Certified bond orders and spin correlations of a sawtooth ring of 3 triangles in the Hubbard model

The six sites have one orbital each, and the nine bonds are 1–2–3, 1–3, 1–4, 1–5, 2–4, 2–6, 3–5 and 3–6. The Hamiltonian is H = −t Σ hᵢⱼ + U Σ nᵢ↑nᵢ↓, where hᵢⱼ = Σσ (c†ᵢσ cⱼσ + h.c.) hops along a bond. Here t = −1 and U = 8, so energies are in units of |t|.

Consider the lowest state of this finite lattice model with six electrons and total spin S = Sᶻ = 0, or the equal mixture if there are several. We bound its expectation values of eight local operators X, such as h₁₂, n₄↑n₄↓ and S₁·S₄. A bond's order is ⟨hᵢⱼ⟩/2.

Bounds are rounded outwards (lower ones down, upper ones up, after a tiny safety margin that can shift even round values). Ratios and percentages come from the printed numbers.

The one-electron levels are −1.618 (twice), −1.236, 0.618 (twice) and 3.236, so six free electrons close a shell below a gap of 1.854. A Lanczos vector of spin 0 over 400 determinants shows that the lowest singlet has ⟨H⟩ ≤ −2.2650, against −1.5389 for the best determinant found, a correlation energy of 0.7261. So that singlet's ⟨X⟩ lies between the least and greatest values over all moments that obey its ceiling on ⟨H⟩, make ⟨A†B⟩ a positive semidefinite matrix, and have ⟨A†Z⟩ = 0 for Z = Σnᵢ − 6 and the total Sᶻ and S⁺. They are also invariant under spin rotations and the six permutations of the sites that preserve H. A and B run over 1, cᵢσ, nᵢ, nᵢ↑nᵢ↓, cᵢ↑cᵢ↓ and the spins Sᵢ and the families below, together with adjoints, spin-rotated images and i ↔ j.

level | added | moments | ⟨H⟩ ≥ | room under the ceiling | room/correlation energy | seconds for all X
1 | nᵢ↓cᵢ↑ on the 6 sites | 40 | −3.4383 | 1.1733 | 162% | 0.5
2 | Sᶻᵢcⱼ↑ + S⁻ᵢcⱼ↓ on the 9 bonds; Sᶻᵢcₖ↑ + S⁻ᵢcₖ↓ on the 6 pairs i, k two bonds apart | 128 | −2.4564 | 0.1914 | 26% | 0.9
3 | Sᵢ×Sⱼ on the 9 bonds; c†c and cc on all 15 pairs (the D, Q and G conditions); Sᶻᵢ(nⱼ↓ − ½)cⱼ↑ + S⁻ᵢ(nⱼ↑ − ½)cⱼ↓ on the 9 bonds; nᵢcⱼ↑ on the 9 bonds | 343 | −2.3286 | 0.0636 | 8.8% | 6.0
4 | stationarity conditions, ⟨[H, A†B]⟩ = 0, true of any eigenstate, for A and B of the form cᵢ↑ or nᵢ↓cᵢ↑ | 345 | −2.3277 | 0.0627 | 8.6% | 5.5

Each end of each interval on ⟨X⟩ has its own verified certificate.

X | free electrons | level 1 | level 2 | level 3 | level 4 | symmetry-averaged trial state
h₁₂ | −0.596 | [−0.97, 0.11] | [−0.54, −0.04] | [−0.384, −0.110] | [−0.354, −0.125] | −0.187
h₁₄ | −1.193 | [−1.08, −0.18] | [−0.86, −0.45] | [−0.771, −0.527] | [−0.722, −0.560] | −0.662
h₁₂ − h₁₄ | 0.597 | [−0.67, 0.99] | [0.00, 0.71] | [0.193, 0.600] | [0.229, 0.563] | 0.475
n₁↑n₁↓ | 0.330 | [0.001, 0.183] | [0.020, 0.108] | [0.0308, 0.0783] | [0.0408, 0.0672] | 0.0489
n₄↑n₄↓ | 0.181 | [−0.001, 0.151] | [0.013, 0.088] | [0.0255, 0.0688] | [0.0350, 0.0549] | 0.0455
S₁·S₂ | −0.033 | [−0.37, 0.74] | [−0.18, 0.19] | [−0.060, 0.161] | [−0.057, 0.160] | 0.107
S₁·S₄ | −0.133 | [−0.74, 0.37] | [−0.45, −0.16] | [−0.413, −0.292] | [−0.409, −0.295] | −0.381
S₄·S₅ | −0.033 | [−0.38, 0.74] | [−0.20, 0.19] | [−0.072, 0.157] | [−0.069, 0.156] | 0.100

Level 1 proves that the interaction lowers ⟨n₄↑n₄↓⟩ and that the interaction lowers ⟨n₁↑n₁↓⟩. Level 2 proves that the interaction lowers ⟨S₁·S₄⟩. Level 3 proves that ⟨h₁₂⟩ > ⟨h₁₄⟩. No level proves that the spins on sites 4 and 5 are ferromagnetically correlated, as in the trial state. Subtracting level 4's intervals of h₁₂ and h₁₄ would give [0.206, 0.597], 1.17 times as wide as bounding the difference itself. Stationarity narrows the intervals by 2% for S₄·S₅ up to 54% for n₄↑n₄↓.

A worse trial state raises the ceiling. At level 3 the interval for h₁₄ then grows like this:

ceiling raised by | room | interval | width/√room
0 | 0.0636 | [−0.771, −0.527] | 0.97
0.06 | 0.1236 | [−0.814, −0.473] | 0.97
0.2 | 0.2636 | [−0.881, −0.378] | 0.98
1 | 1.0636 | [−1.068, −0.099] | 0.94

From the first row to the third, the width goes as the room to the power 0.51, near the ½ expected if the least energy at fixed ⟨X⟩ is quadratic in ⟨X⟩.